The best order of 5 unequal ions in a linear harmonic trap

5 classical particles move on the x axis: 3 of kind A (charge q = 1, trap energy 0.5x² − 0.5x), 1 of kind B (charge q = 2, trap energy x²) and 1 of kind C (charge q = 3, trap energy 1.5x² + 0.3x). A pair at distance r adds qq′/r. Find the order in the ground state, and enclose its energy E₀.

Bounds, including the cost of other orders, are rounded outwards (lower ones down, upper ones up), and the closest rival's energy down and its slack up. Percentages come from the printed bounds.

In a fixed order each pair energy is convex in x′ − x, so it lies above its tangent at trial positions, a constant force qq′/r². The particles then decouple. With G the net force on one from the others and the linear term, minimizing kx²/2 − Gx, where k = q, gives E ≥ E_trial − Σ (kx − G)²/(2k) for that whole order. Take CBAAA at −1.42, 0.01, 1, 1.78, 2.65. For each later particle, a row gives the distance, the pair energy and the force on that particle.
C₁ | 1.43, 4.1958, 2.9341 | 2.42, 1.23967, 0.5123 | 3.2, 0.9375, 0.293 | 4.07, 0.7371, 0.1811
B₂ | 0.99, 2.0202, 2.0406 | 1.77, 1.12994, 0.6384 | 2.64, 0.75758, 0.287
A₃ | 0.78, 1.28205, 1.6437 | 1.65, 0.60606, 0.3673
A₄ | 0.87, 1.14943, 1.3212
particle | G | kx | slack
C₁ | −4.2205 | −4.26 | 0.00026
B₂ | −0.0319 | 0.02 | 0.00067
A₃ | 1.0419 | 1 | 0.00088
A₄ | 1.7539 | 1.78 | 0.00034
A₅ | 2.6566 | 2.65 | 2.2×10⁻⁵
The rows' pair energies sum to 7.11007 + 3.90772 + 1.88811 + 1.14943, and the trap adds 5.47915. The minimum for CBAAA is therefore in [19.5323, 19.5345].

trial for CBAAA | lower | upper | gap/E₀
equal spacing 1 from −1.2, matched to the equilibrium | 13.3 | 20.5 | 37%
equilibrium rounded to 0.1 | 19.507 | 19.542 | 0.18%
equilibrium rounded to 0.01 | 19.5323 | 19.5345 | 0.011%
equilibrium rounded to 0.001 | 19.5342636 | 19.5342667 | 1.6×10⁻⁵%

The closest rival, BCAAA, taken at −1.7, −0.24, 0.95, 1.74, 2.62, has the unbalanced forces 0.024, −0.016, −0.008, 0.005, 0.004, so it can't go below its energy less its slack, 19.641 − 0.001 = 19.64. Certifying all 20 orders at their equilibria, in interval arithmetic, took 0.03 s. The table has the lowest 14 and the highest two.
rank | order | spacings | E, at least
1 | CBAAA | 1.42, 1.00, 0.78, 0.87 | 19.5342662
2 | BCAAA | 1.46, 1.19, 0.79, 0.88 | 19.641
3 | CABAA | 1.19, 0.91, 1.03, 0.89 | 20.145
4 | BACAA | 1.05, 1.06, 1.24, 0.92 | 20.63
5 | ACBAA | 1.21, 1.36, 1.06, 0.90 | 20.79
6 | CAABA | 1.18, 0.71, 0.88, 1.17 | 20.91
7 | ABCAA | 1.04, 1.33, 1.25, 0.92 | 21.10
8 | ACABA | 1.21, 1.14, 0.91, 1.19 | 21.52
9 | CAAAB | 1.18, 0.70, 0.69, 0.91 | 21.89
10 | BAACA | 1.03, 0.71, 1.00, 1.41 | 21.92
11 | ABACA | 1.03, 0.95, 1.03, 1.42 | 22.34
12 | AACBA | 0.83, 1.05, 1.36, 1.22 | 22.40
13 | ACAAB | 1.21, 1.13, 0.72, 0.92 | 22.49
14 | AABCA | 0.82, 0.89, 1.29, 1.43 | 22.89
19 | AABAC | 0.82, 0.88, 0.91, 1.03 | 24.46
20 | AAABC | 0.81, 0.70, 0.83, 1.28 | 25.08
The first equilibrium's energy is at most 19.5342663. So 19.5342662 ≤ E₀ ≤ 19.5342663, and the ground state is CBAAA. Any other order costs at least 0.10 more, about 0.51% of E₀.